Inner projections for two anyons with statistics parameter 1/3 in a trap, with van der Waals repulsion

Two anyons in a plane gain the phase exp(iπα), α = 1/3, on exchange, and their wavefunction vanishes at contact. They have H = ½(p₁² + p₂² + r₁² + r₂²) + V in oscillator units, with V = 500/r⁶ at distance r. E is the lowest level with relative angular momentum 2 + α and an unexcited centre of mass.

Bounds are rounded outwards (lower ones down, upper ones up). Gaps come from the printed numbers.

Write the state as f(r) times the free r^(7/3) exp(−r²/4). On f, H = 13/3 + K + V, and means ⟨…⟩ have the weight r^(17/3) exp(−r²/2). Here Krᵏ = k rᵏ − k(k + 14/3) rᵏ⁻², so Kr = −(17/3)/r + r and Kr² = −40/3 + 2r². Its levels are 0, 2, 4, … ⟨Krᵏ⟩ = 0 and ⟨r⟩ = μ = √2 Γ(23/6)/Γ(10/3) ≈ 2.487298 give ⟨r⁻¹⟩ = (3/17)μ, ⟨r²⟩ = 20/3, ⟨r³⟩ = (23/3)μ, ⟨r⁴⟩ = 520/9, ⟨r⁵⟩ = (667/9)μ, ⟨r⁶⟩ = 16640/27, ⟨r⁷⟩ = (23345/27)μ, ⟨r⁸⟩ = 632320/81, ⟨r⁹⟩ = (957145/81)μ and ⟨r¹⁰⟩ = 27822080/243.

Schwarz's inequality gives V ≥ |g⟩⟨g|/⟨g²/V⟩ for any g. Choosing g = (K − ε)f makes this weaker repulsion solvable: it lifts as many of K's levels above ε as the quadratic form G = ⟨fg⟩ + ⟨g²/V⟩ has negative directions. Try f = 1, with Kf = 0 and 1/V = r⁶/500:
⟨r⁶f²⟩ = ⟨r⁶⟩ = 16640/27.
So G = (832/675)ε² − ε, negative from 0 to 0.811. Hence E − 13/3 ≥ 0.811.

At ε = 1.465, one level must be lifted:
f = 1 − 0.31r − 0.21r²
g ≈ 1.75667/r + 1.335 + 0.14415r − 0.11235r² (used unrounded)
⟨fg⟩ ≈ ⟨1.756667/r + 0.7904333 − 0.6386r − 0.4373865r² + 0.004557r³ + 0.0235935r⁴⟩ ≈ −1.49272
⟨g²/V⟩ ≈ ⟨0.006171756r⁴ + 0.0093806r⁵ + 0.004577344r⁶ − 0.000019685r⁷ − 0.0005583906r⁸ − 0.00006478101r⁹ + 0.00002524505r¹⁰⟩ ≈ 1.49182.
G ≈ −0.00090 < 0, so E − 13/3 ≥ 1.465. Bazley's projection on 1, 2, 4, 8 and 16 of K's eigenfunctions gives 0.811, 1.456, 1.493, 1.5239 and 1.52897.

Building f from the first n of 1, r, r², …, with Rayleigh–Ritz in the same, encloses E − 13/3. Gaps are relative to V's shift of this level, about 1.53.
n | lower | upper | gap | time
2 | 1.33 | 4.55 | 210% | 8 ms
3 | 1.46 | 1.66 | 13% | 10 ms
4 | 1.516 | 1.585 | 4.5% | 10 ms
6 | 1.524 | 1.539 | 0.98% | 20 ms
8 | 1.5287 | 1.5306 | 0.12% | 20 ms
12 | 1.52931 | 1.52950 | 0.012% | 50 ms
16 | 1.529367 | 1.529394 | 0.0018% | 0.12 s
24 | 1.52937750 | 1.52937841 | 5.9×10⁻⁵% | 0.25 s
So 5.86271083 ≤ E ≤ 5.86271175.